Weighted clusters for the spin-3/2 Heisenberg model on the trillium lattice

Spins 3/2 sit on the infinite trillium lattice (a chiral cubic net with three triangles at each site). Its 3D cell has four sites (A1 to A4), and A2(0,0,−1) is A2 shifted by (0,0,−1) cells. Each cell's twelve bonds are equivalent, with J = 1: A1–A2, A1–A2(0,0,−1), A1–A3, A1–A3(0,1,0), A1–A4, A1–A4(1,0,0), A2–A3, A2–A3(1,0,0), A2–A4(1,0,1), A2–A4(1,−1,1), A3–A4(0,−1,0), A3–A4(0,−1,1).
H = Σ J Sᵢ·Sⱼ counts each bond once, with ħ = 1. Bound the ground-state energy per site, e.

Bounds are rounded outwards (lower ones down, upper ones up), and a tiny safety margin can shift even round values. Gaps and percentages come from the printed numbers.

Let c be the mean of ⟨S·S⟩ over the bonds. Then e = 3c. Adding angular momenta shows 3c ≥ −21/4 on a triangle (A1, A2, A3). Multiplying by 1 gives e ≥ −5.2500.

Any state bounds e from above. These repeat a unit along the given cell vectors, perhaps with commuting or disjoint gates on top, so that interval arithmetic can evaluate them on the infinite lattice.
optimized unit | repeated by | e ≤
twelve unentangled spins | (1,0,0) (0,1,0) (0,0,3) | −3.375 + 10⁻⁶
twelve spins with 36 commuting gates exp(−iθSᶻSᶻ), one a bond, in local axes | (1,0,0) (0,1,0) (0,0,3) | −3.7693
one 7-site and one 5-site cluster | (1,0,0) (0,1,0) (0,0,3) | −3.5584
one 7-site and one 5-site cluster joined by six 2-site gates | (1,0,0) (0,1,0) (0,0,3) | −3.6493

For Anderson's cluster bound, spread one cell's total coupling, 12 for c, over the matching terms in a cluster, to make an operator W. Averaged over its symmetry copies, ⟨W⟩ = 4e in the ground state, so e ≥ λ/4 for its lowest eigenvalue λ. The weights can be tuned, and other terms added with weights that cancel over equivalent places, since neither changes that average. These are five of 30 clusters tried with tuned weights, each the best trade-off of bound and simplicity in its size range, except IV, picked as a weaker contrast:
I, A1 with three of its six neighbours: A1, A2(0,0,−1), A4(1,0,0), A2
II, A1 with four of its six neighbours: A1, A2(0,0,−1), A4(1,0,0), A2, A3
III, A1 with five of its six neighbours: A1, A2(0,0,−1), A4(1,0,0), A2, A3, A3(0,1,0)
IV, a bond with two of its nine neighbours and two further sites: A1, A2, A3(1,0,0), A3(0,1,0), A1(1,0,0), A2(0,1,0)
V, A1 with its six neighbours: A1, A2, A3, A4, A2(0,0,−1), A3(0,1,0), A4(1,0,0)

The table has certified lower bounds on e, with the number of free weights in brackets. The gap is from a row's best bound to the best trial state's energy, relative to that energy's magnitude, 3.7693.
cluster | sites | bonds | equal weights | tuned weights | added pair terms | added four-site terms | gap | seconds
I | 4 | 4 | −6.0001 | −5.2356 (3) | −5.0356 (6) | none free | 34% | 0.1
II | 5 | 6 | −5.0001 | −4.7046 (2) | −4.6395 (4) | none free | 23% | 0.1
III | 6 | 7 | −5.2501 | −4.7017 (6) | −4.5204 (22) | −4.5063 (45) | 20% | 1
IV | 6 | 5 | −8.8543 | −8.6968 (2) | −8.6965 (6) | none free | 131% | 0.3
V | 7 | 9 | −4.7501 | −4.4319 (1) | −4.3292 (2) | not run | 15% | 2
On V, tuned weights close 32% of the gap from −4.7501 and added pair terms 10%. The 5 sites of II beat the 6 of IV by 4.057.

Number the sites of V from 1 to 7. Each row's terms share its weight evenly.
for | terms | equal weight | mean in a ground state of that W | tuned weight
c | 1–2, 1–3, 1–4, 1–5, 1–6, 1–7 | 8 | −1.000 | 8.73
c | 2–3, 4–6, 5–7 | 4 | −2.750 | 3.27
Equal weights let c be −2.750 on 2–3 but −1.000 on the equivalent 1–2. Tuning gives these two terms the weights 1.1 and 1.5, and both means become −1.477 in a mixture of the tuned W's lowest states. For total Sᶻ = 5/2, 7/2, 9/2, 11/2, 13/2, W's lowest levels are −17.7300, −17.7300, −17.7300, −16.6425, −15.5550, and no other sector goes below the least of them. With these rounded weights, interval Cholesky factorization proves W ≥ −17.7301, so e ≥ −4.4326. The table's −4.4319 comes from a separate certificate, with the weights tuned to seven decimals.

That optimum still tells apart operators that the lattice makes equivalent. Added terms equalize the set below.
added terms | mean beforehand | weight
(S·S)² on 1–2, 1–3, 1–4, 1–5, 1–6, 1–7 | 4.993 | 0.232
(S·S)² on 2–3, 4–6, 5–7 | 3.108 | −0.232
The two earlier weights are now 9.473, 2.527. With this rounding, W ≥ −17.3192, so e ≥ −4.3298, a gain of 0.1028. The table's −4.3292 comes from a separate certificate, with the weights tuned to seven decimals.

The best lower bound is the table's entry for V with added pair terms, whose certificate isn't printed. So −4.3292 ≤ e ≤ −3.7693, which is 0.3943 to 0.9542 below the unentangled state's −3.375. Diagonalizing 8 sites with periods (1,1,0) (1,0,1) (0,1,1) gives an uncertified −3.0000, which the upper bound rules out for the infinite lattice.